A parabolic quantum dot with Rashba coupling in a magnetic field

An electron in the continuum plane has H = ½π² + ½r² + 1.5(σ_xπ_y − σ_yπ_x) − 0.25σ_z, with π = p + 0.75(−y, x) for a field B = 1.5, Pauli matrices σ and ħ = m = e = 1. Enclose E, the second level with J = L_z + σ_z/2 = −5/2.

Bounds, including intermediate ones, are rounded outwards (lower ones down, upper ones up). Relative gaps come from the printed numbers.

The Fock–Darwin frequencies are Ω = √(1 + 0.5625) = 1.25 and Ω ± B/2 = 2 and 0.5. With n₊ and n₋ circular quanta, L_z = n₊ − n₋ and the energy is 1.25 + 2n₊ + ½n₋ − 0.25σ_z. The coupling raises n₊ while turning ↑ to ↓, with the squared element (1.5·2)²(n₊ + 1)/1.25 = 7.2(n₊ + 1), and raises n₋ while turning ↓ to ↑, with 0.45(n₋ + 1). The sector is a chain with energies aᵢ and bonds bᵢ from i to i + 1:
i | n₊, n₋, spin | aᵢ | bᵢ²
0 | 0, 2, ↓ | 2.5 | 1.35
1 | 0, 3, ↑ | 2.5 | 7.2
2 | 1, 3, ↓ | 5 | 1.8
3 | 1, 4, ↑ | 5 | 14.4
4 | 2, 4, ↓ | 7.5 | 2.25
5 | 2, 5, ↑ | 7.5 | 21.6
6 | 3, 5, ↓ | 10 | 2.7
7 | 3, 6, ↑ | 10 | 28.8
8 | 4, 6, ↓ | 12.5 | 3.15
9 | 4, 7, ↑ | 12.5 | 36
10 | 5, 7, ↓ | 15 | 3.6
11 | 5, 8, ↑ | 15 | 43.2
12 | 6, 8, ↓ | 17.5 | 4.05
13 | 6, 9, ↑ | 17.5 | 50.4

Cutting the chain gives upper bounds. For lower bounds, Cauchy–Schwarz trades each bond b of the tail for shifts −w and −b²/w of its two sites. If the tail then stays above ε, there are at most as many levels below ε as negative pivots dᵢ = aᵢ − ε − bᵢ²/dᵢ₊₁.

Keep 6 sites, with w alternating between 2.9 and 0.52 from b₅ on. Site 6 becomes 10 − 0.52 − 21.6/2.9 ≥ 2.03, and site 7 becomes 10 − 2.9 − 2.7/0.52 ≥ 1.90. Every two sites these rise by 0.017 and 1.6. At ε = 1.82:
  d₅ = 5.68 − 2.9 ≈ 2.78
  d₄ = 5.68 − 2.25/2.78 ≈ 4.870647
  d₃ = 3.18 − 14.4/4.870647 ≈ 0.223514
  d₂ = 3.18 − 1.8/0.223514 ≈ −4.8732
  d₁ = 0.68 + 7.2/4.8732 ≈ 2.157
  d₀ = 0.68 − 1.35/2.157 ≈ 0.054
With one negative pivot, E ≥ 1.82. The plain cut at ε = 1.95 has
  d₅ = 5.55
  d₄ = 5.55 − 2.25/5.55 ≈ 5.1446
  d₃ = 3.05 − 14.4/5.1446 ≈ 0.25095
  d₂ = 3.05 − 1.8/0.25095 ≈ −4.123
  d₁ = 0.55 + 7.2/4.123 ≈ 2.296
  d₀ = 0.55 − 1.35/2.296 ≈ −0.038
With two negative pivots, E ≤ 1.95.

Keep 12 sites, with w alternating between 2.9 and 0.32 from b₁₁ on. Site 12 becomes 17.5 − 0.32 − 43.2/2.9 ≥ 2.28344827, and site 13 becomes 17.5 − 2.9 − 4.05/0.32 ≥ 1.94375000. Every two sites these rise by 0.017 and 1.1. At ε = 1.83387268:
  d₁₁ = 13.16612732 − 2.9 ≈ 10.2661
  d₁₀ = 13.16612732 − 3.6/10.2661 ≈ 12.81546
  d₉ = 10.66612732 − 36/12.81546 ≈ 7.85702
  d₈ = 10.66612732 − 3.15/7.85702 ≈ 10.265212
  d₇ = 8.16612732 − 28.8/10.265212 ≈ 5.360535
  d₆ = 8.16612732 − 2.7/5.360535 ≈ 7.66244625
  d₅ = 5.66612732 − 21.6/7.66244625 ≈ 2.847184218
  d₄ = 5.66612732 − 2.25/2.847184218 ≈ 4.875872869
  d₃ = 3.16612732 − 14.4/4.875872869 ≈ 0.212809958
  d₂ = 3.16612732 − 1.8/0.212809958 ≈ −5.2921235
  d₁ = 0.66612732 + 7.2/5.2921235 ≈ 2.02663979
  d₀ = 0.66612732 − 1.35/2.02663979 ≈ 0.000000065
With one negative pivot, E ≥ 1.83387268. The plain cut at ε = 1.83387329 has
  d₁₁ = 13.16612671
  d₁₀ = 13.16612671 − 3.6/13.166127 ≈ 12.8926978
  d₉ = 10.66612671 − 36/12.8926978 ≈ 7.8738484
  d₈ = 10.66612671 − 3.15/7.8738484 ≈ 10.26606821
  d₇ = 8.16612671 − 28.8/10.26606821 ≈ 5.360768377
  d₆ = 8.16612671 − 2.7/5.360768377 ≈ 7.6624675682
  d₅ = 5.66612671 − 21.6/7.6624675682 ≈ 2.84719145086
  d₄ = 5.66612671 − 2.25/2.84719145086 ≈ 4.87587426691
  d₃ = 3.16612671 − 14.4/4.87587426691 ≈ 0.21281019449
  d₂ = 3.16612671 − 1.8/0.21281019449 ≈ −5.292114702
  d₁ = 0.66612671 + 7.2/5.292114702 ≈ 2.026641439
  d₀ = 0.66612671 − 1.35/2.026641439 ≈ −0.0000000029
With two negative pivots, E ≤ 1.83387329.

In exact arithmetic, with gaps relative to the oscillator energy 1.25:
sites | first w | lower | upper | relative gap | seconds
2 | 2.9 | 0.9 | 3.7 | 2.2 | 0.03
3 | 1.7 | 0.9 | 2.9 | 1.6 | 0.03
4 | 3 | 1.80 | 2.76 | 0.77 | 0.04
5 | 0.85 | 1.81 | 2.05 | 0.19 | 0.04
6 | 2.9 | 1.82 | 1.95 | 0.10 | 0.04
8 | 2.9 | 1.8336 | 1.8385 | 0.0039 | 0.04
10 | 2.9 | 1.833869 | 1.833946 | 6.2e-5 | 0.04
12 | 2.9 | 1.83387268 | 1.83387329 | 4.9e-7 | 0.05
15 | 0.3 | 1.83387271133 | 1.83387271140 | 5.6e-11 | 0.05

The eigenstate's weights on sites 0 to 11 are about 0.1315, 0.0432, 0.0111, 0.4417, 0.2675, 0.0743, 0.0273, 0.0026, 7.0e-4, 3.6e-5, 7.8e-6 and 2.6e-7 (uncertified). They give ⟨σ_z⟩ ≈ 0.124.

The lowest level at six values of J:
J | without the coupling | lower | upper
3/2 | 3 | 0.19133 | 0.19134
1/2 | 1 | −0.77423 | −0.77422
−1/2 | 1.5 | −0.48382 | −0.48381
−3/2 | 2 | −0.16043 | −0.16042
−5/2 | 2.5 | 0.18393 | 0.18394
−7/2 | 3 | 0.54315 | 0.54316
Of these, J = 1/2 is the lowest.